Three different atoms in a one-dimensional trap

Atoms A, B and C of masses 3, 4 and 1 move on a continuous line, each in a harmonic trap with ħ = ω = 1. Pairs repel by gδ(x − x′), with g(AB) = 2, g(AC) = 10 and g(BC) = 3. E is the lowest level of odd parity of the internal motion, without the centre of mass's ½.

Bounds are rounded outwards (lower ones down, upper ones up). Gaps come from the printed numbers.

In mass-scaled coordinates this is a plane oscillator, where a pair of reduced mass μ makes a δ line of strength γ = g√μ: 2√(12/7) = 2.6186 for AB, 10√(3/4) = 8.6603 for AC and 3√(4/5) = 2.6833 for BC. Each ordering fills a wedge of angle φ, with cos²φ = (12/7) × (3/4)/3² = 1/7 (67.792°) for BAC, cos²φ = (12/7) × (4/5)/4² = 3/35 (72.976°) for ABC and cos²φ = (3/4) × (4/5)/1² = 3/5 (39.232°) for ACB. Free levels are 2, 2, 4, 4, 4, 4, 6, 6, …, and hard cores on all three pairs give 1 + 180°/72.976° in ABC, so 2 ≤ E ≤ 3.467.

In the free states with (1, 0) and (0, 1) quanta along and across AB, √π V = 2.6186 × [[1, 0], [0, 0]] + 8.6603 × [[1/7, 0.3499], [0.3499, 6/7]] + 2.6833 × [[3/35, −0.2799], [−0.2799, 32/35]] ≈ [[4.086, 2.279], [2.279, 9.876]], with eigenvalues 3.297 and 10.665, so first order estimates 2 + 3.297/√π = 3.860, beyond even the hard-core value.

Weinstein weakens each line by letting it act on only n Hermite modes. With G their free resolvent, each negative eigenvalue of 1/γ + G(ε) is a level lifted above ε. Take ε = 2.91 and the mode x exp(−x²/2), which leaves 1.41 for the motion across. On one line G = Γ(−0.455)/2Γ(0.045) = −0.082606. Between lines whose directions differ by θ, √π G = Σⱼ C(2j, j) 4⁻ʲ cos²ʲ⁻¹θ (cos²θ − 2j sin²θ)/(2j + 2 − ε):
AB and AC, θ = 67.792°: √(1/7) × [−1/0.91 − (11/14)/1.09 − (69/392)/3.09 − (25/784)/5.09 − 0.00535/7.09 + …], so the whole series gives G = −0.401715
AB and BC, θ = 72.976°: √(3/35) × [−1/0.91 − (61/70)/1.09 − (45/392)/3.09 − (243/19600)/5.09 − 0.00124/7.09 + …], so G = −0.320140
AC and BC, θ = 180° − 39.232°: −√(3/5) × [−1/0.91 − (1/10)/1.09 − (9/40)/3.09 − (81/400)/5.09 − (2457/16000)/7.09 + …], so G = 0.590916.
On AB, AC and BC, 1/γ + G = [[0.381881 − 0.082606, −0.401715, −0.320140], [−0.401715, 0.115470 − 0.082606, 0.590916], [−0.320140, 0.590916, 0.372678 − 0.082606]], with eigenvalues −0.466, −0.00032 and 1.09. Of two free levels under 2.91, none can stay, so E ≥ 2.91. At 2.96, [[0.346, −0.397, −0.317], [−0.397, 0.080, 0.569], [−0.317, 0.569, 0.337]] lifts one of two, too few.

Rayleigh–Ritz with polynomials in each wedge's polar coordinates gives upper bounds. Gaps are relative to the shift from 2, about 0.921.
n | trial functions | lower | upper | gap | time
1 | 6 | 2.91 | 3.17 | 28% | 90 ms
2 | 18 | 2.9200 | 2.9243 | 0.47% | 0.11 s
4 | 60 | 2.92099 | 2.92117 | 0.020% | 0.17 s
8 | 126 | 2.921129 | 2.921154 | 0.0027% | 0.24 s
16 | 270 | 2.9211496 | 2.9211536 | 0.00043% | 0.44 s
32 | 432 | 2.92115292 | 2.92115360 | 7.4×10⁻⁵% | 1.1 s
So 2.92115292 ≤ E ≤ 2.92115360. Eight modes give 2.178 without AB (whose trial ⟨V⟩ is 0.278), 2.437 without AC (whose trial ⟨V⟩ is 0.004) and 2.432 without BC (whose trial ⟨V⟩ is 0.121).

The same methods enclose the other low levels of this symmetry.
level | free | bounds (lower at n = 8) | all cores hard
second | 2 | [3.402205, 3.402258] | 1 + 180°/67.792° ≈ 3.655 in BAC
third | 4 | [4.767019, 4.767035] | 3 + 180°/72.976° ≈ 5.467 in ABC
fourth | 4 | [4.846139, 4.846212] | 1 + 180°/39.232° ≈ 5.588 in ACB
fifth | 4 | [5.36481, 5.36501] | 3 + 180°/67.792° ≈ 5.655 in BAC
sixth | 4 | [5.388554, 5.388593] | 1 + 360°/72.976° ≈ 5.933 in ABC

Scaling all couplings:
g(AB), g(AC), g(BC) | lower at n = 16 | upper
0.2, 1, 0.3 | 2.1712211 | 2.1712212
1, 5, 1.5 | 2.6311543 | 2.6311557
4, 20, 6 | 3.1632076 | 3.1632150
20, 100, 30 | 3.407827 | 3.407839